A donor in a square quantum well in a strong magnetic field

A unit charge sits at the origin, and the electron is kept to 0 < z < 4 by hard walls, with no image forces. In effective atomic units the nonrelativistic electron has H = ½(p + A)² − 100 − 1/r, with A = 100(−y, x, 0), so B = 200, and the lowest Landau level is at 0. In the 3D continuum, enclose E, the lowest level with L_z = 0.

Bounds, including those on constants and percentages, are rounded outwards (lower ones down, upper ones up), as are the least and greatest depths. Gaps and percentages come from the printed numbers.

Since 1/r ≤ 1/z, one-dimensional hydrogen gives E ≥ −1/2. Binding is measured from the empty well's lowest level, (1/32)π² ≈ 0.308425.

The Landau level n costs 200n. Let Vₙ(z) be the attraction's element between levels 0 and n. A unit charge at the origin has V₀ = 10·g, with ζ = 10·|z| and g = √π exp(ζ²) erfc ζ. That peaks at √(100π) ≤ 17.8, where (Vₙ/V₀)² = 1/4, 9/64 and 25/256 for n = 1, 2, 3, and falls as 1/|z| − 0.005/|z|³. On n ≥ 1, a computed matrix norm gives 1/r ≤ 1.61n√B, so the attraction and E use at most 1.61/√200 + 0.30843/200 ≤ 0.12 of those levels' cost. Completing the square on them puts E between the lowest levels of the 1D wells V₀ and
  W = V₀ + Y/0.88,  Y = Σ Vₙχₙ over all n ≥ 1.
Freezing z gives χₙ = Vₙ/(200n), and Schur's test allows the smoothed χₙ = (200n + ½p_z²)⁻¹Vₙ, taken on the whole line. The table's Y is summed from unrounded Vₙ.
z | axial attraction | V₀ | V₁ | V₂ | frozen Y | smoothed Y
0 | ∞ | 17.7 | 8.86 | 6.6 | 0.69 | 0.35
0.025 | 40.0 | 13.7 | 5.18 | 3.2 | 0.18 | 0.14
0.05 | 20.0 | 10.9 | 3.18 | 1.7 | 0.060 | 0.064
0.1 | 10.0 | 7.58 | 1.37 | 0.50 | 0.010 | 0.014
0.2 | 5.00 | 4.53 | 0.370 | 0.072 | 7.0e-4 | 0.0011
0.5 | 2.00 | 1.96 | 0.0358 | 0.0018 | 6.4e-6 | 7.4e-6
2 | 0.500 | 0.499 | 6.20e-4 | 2.3e-6 | 1.9e-9 | 1.9e-9

The nodes of u″ = −q²u, q² = 2(depth + ε), count the levels below ε. Take ε = −0.616 with the frozen W's greatest depth in each step, and ε = −0.357 with V₀'s least. Start from u(0) = 0, and carry q and u′/u unrounded.
z | greatest | q | final u′/u | least | q | final u′/u
0 to 0.14 | 18.6 | 6.00 | 5.38 | 5.99 | 3.36 | 6.61
0.14 to 0.22 | 6.02 | 3.29 | 3.12 | 4.17 | 2.76 | 3.90
0.22 to 0.31 | 4.19 | 2.67 | 1.92 | 3.07 | 2.33 | 2.51
0.31 to 0.4 | 3.09 | 2.22 | 1.25 | 2.42 | 2.03 | 1.74
0.4 to 0.49 | 2.44 | 1.91 | 0.822 | 1.99 | 1.81 | 1.24
0.49 to 0.59 | 2.01 | 1.67 | 0.499 | 1.66 | 1.61 | 0.871
0.59 to 0.71 | 1.68 | 1.46 | 0.227 | 1.39 | 1.44 | 0.561
0.71 to 0.83 | 1.4 | 1.25 | 0.0365 | 1.19 | 1.29 | 0.337
0.83 to 1 | 1.2 | 1.08 | −0.163 | 0.994 | 1.13 | 0.111
1 to 1.1 | 0.998 | 0.874 | −0.244 | 0.904 | 1.05 | 0.00147
1.1 to 1.3 | 0.908 | 0.764 | −0.380 | 0.765 | 0.903 | −0.163
1.3 to 1.6 | 0.768 | 0.551 | −0.534 | 0.623 | 0.729 | −0.343
1.6 to 1.9 | 0.625 | 0.134 | −0.642 | 0.525 | 0.580 | −0.496
1.9 to 2.4 | 0.527 | 0.422i | −0.811 | 0.415 | 0.341 | −0.740
2.4 to 4 | 0.418 | 0.629i | −21.9 | 0.249 | 0.465i | 84.2 (after a node)
With 0 and 1 nodes, −0.616 ≤ E ≤ −0.357.

With fine steps, and χ₁ to χ_N smoothed and used in the trial f(z)(|0⟩ + Σχₙ|n⟩):
N | lower | upper | gap/binding | seconds
0 | −0.45697 | −0.45682 | 0.020% | 0.1
1 | −0.45699 | −0.45683 | 0.021% | 0.1
Relative gaps use the electron's binding energy at the best upper bound, 0.765255. The adiabatic approximation, which keeps V₀ alone, has its level between −0.45691 and −0.45682. So the fine steps account for a gap of at most 0.012%, and that approximation misses at most 0.020% of the binding. The binding energy is overstated 1.06 times by 1/r ≤ 1/z.

The adiabatic state has ⟨V₀⟩ ≈ 0.994, ⟨z⟩ ≈ 1.4 and √⟨z²⟩ ≈ 1.55 (uncertified), and rms distance from the axis √(2/200) ≈ 0.100.

Varying the lower wall's z at fixed width:
lower wall's z | lower | upper
0 | −0.45699 | −0.45683
−0.5 | −3.9792 | −3.9723
−1 | −4.6834 | −4.6768
−1.5 | −4.7284 | −4.7219
−2 | −4.7309 | −4.7245